How low can the lattice energy of rigid-ion BaCaO₂ be, over all crystal structures?

Ions are modelled as classical hard spheres with central point charges: Ba²⁺ of radius 1.4 Å, Ca²⁺ of radius 1 Å and O²⁻ of radius 1.4 Å. Two ions that don't overlap have the energy Z_i Z_j/r, with r in Å, so the unit is e²/(4πε₀ Å), about 14.4 eV. The radii only define a model, which needn't reproduce a real compound. Bound E₀, the infimum of the Ewald energy per formula unit over all periodic arrangements with the composition BaCaO₂, at any density and with any cell.

Bounds are rounded outwards (lower ones down, upper ones up), and the separate crystals' energies up. Gaps come from the printed bounds, as does the final percentage saved, which is rounded up.

Onsager spreads each charge over its ion's surface. By Newton's theorem no pair energy changes, and the total with the self-energies Z²/(2R) is a nonnegative field energy. So E₀ ≥ −(4/1.4 + 4/1 + 8/1.4)/2 ≈ −(2.8571 + 4 + 5.7143)/2 ≥ −6.286. Shells of like sign may overlap, since that only lowers their repulsion. So the cations' shells can grow by δ if the anions' shrink by δ. The best δ solves 4/(1.4 + δ)² + 4/(1 + δ)² = 8/(1.4 − δ)², and δ = 0.12 gives E₀ ≥ −(4/1.52 + 4/1.12 + 8/1.28)/2 ≈ −(2.6316 + 3.5714 + 6.25)/2 ≥ −6.227.

The contact distances are Ba–Ba 2.8, Ba–Ca 2.4, Ba–O 2.8, Ca–Ca 2, Ca–O 2.4, O–O 2.8, and the radius ratios are 1.00 and 0.71. Each structure type (or its antitype) below has its free parameters tuned within a range and is shrunk until ions touch. Only the nearest shells are listed.
type | O around Ba | O around Ca | touching, to 0.5% | volume (Å³) | E, at most
α-NaFeO₂ (c/a = 5.12) | 6 at 2.80, 2 at 4.29 | 6 at 2.41, 6 at 4.34 | Ba–O, Ca–O | 69.4 | −5.306
γ-LiFeO₂ (c/a = 1.86) | 6 at 2.80, 8 at 4.63 | 2 at 2.40, 4 at 2.80 | Ba–O, Ca–O | 81.3 | −5.148
chalcopyrite (c/a = 1.5) | 4 at 2.80, 4 at 4.19 | 4 at 2.40, 4 at 4.43 | Ba–O, Ca–O | 102 | −5.071
The first is R-3m (hexagonal axes) with a = 3.607 and c/a = 5.122, Ba at (0, 0, 0), Ca at (0, 0, 1/2), O at (0, 0, 0.232). Separate crystals, BaO (CsCl type, −2.518) + CaO (rock salt type, −2.912), give −5.430, which is lower.
The α-NaFeO₂ type lies 0.921 above the better smearing bound. No shells overlap in it, so all of that is field energy.

More generally, replace each pair energy by a smooth h_ij(r) that is no larger beyond contact. If the matrix of Fourier transforms ĥ_ij(k) is positive semidefinite, the sum of h over all pairs and self-pairs is a sum of squares over k, so E₀ ≥ −[h_BaBa(0) + h_CaCa(0) + 2h_OO(0)]/2. A semidefinite program takes h_ij as a Gaussian-smoothed pair energy plus a polynomial in r² times a Gaussian, and interval arithmetic verifies it. Its dual is the relaxed optimum, a set of neighbour shells (uncertified, and counted only above 0.02 neighbours) that no crystal need have. Gaps are relative to the best lattice energy found.
method | O touching Ba | O touching Ca | h_BaBa(0), h_CaCa(0), h_OO(0) | lower bound | gap | seconds (per Gaussian width)
ionic radii | – | – | 2.857, 4.000, 2.857 | −6.286 | 16% | –
shifted radii | – | – | 2.632, 3.571, 3.125 | −6.227 | 15% | –
degree 3 | 6.86 | 9.63 | 2.4477, 3.1999, 2.8634 | −5.688 | 4.8% | 0.3
degree 7 | 6.43 | 8.51 | 2.356, 3.169, 2.810 | −5.573 | 2.6% | 0.5
degree 15 | 6.33 | 8.34 | 2.345, 3.171, 2.803 | −5.561 | 2.4% | 1.2
degree 23 | 6.34 | 8.33 | 2.3448, 3.1705, 2.8024 | −5.561 | 2.4% | 1.9
So −5.561 ≤ E₀ ≤ −5.430.

nearest shells | relaxed optimum | α-NaFeO₂ type
Ba around Ba | 0.2 at 3.96, 9.13 at 5.40 | 6 at 3.61, 6 at 6.25
Ca around Ba | 7.22 at 3.44, 4.24 at 4.95 | 6 at 3.72, 6 at 5.18
O around Ba | 6.34 at 2.80, 18 at 5.15 | 6 at 2.80, 2 at 4.29
Ca around Ca | 5.08 at 2.92, 11.6 at 4.49 | 6 at 3.61, 6 at 6.25
O around Ca | 8.33 at 2.40, 23.6 at 4.67 | 6 at 2.41, 6 at 4.34
O around O | 10.4 at 3.31, 12 at 4.84 | 3 at 3.19, 6 at 3.61
Without the hard cores between like charges, the gap grows by less than a hundredth of itself.

So forming BaCaO₂ from the separate crystals above can save at most 2.5% of their lattice energy.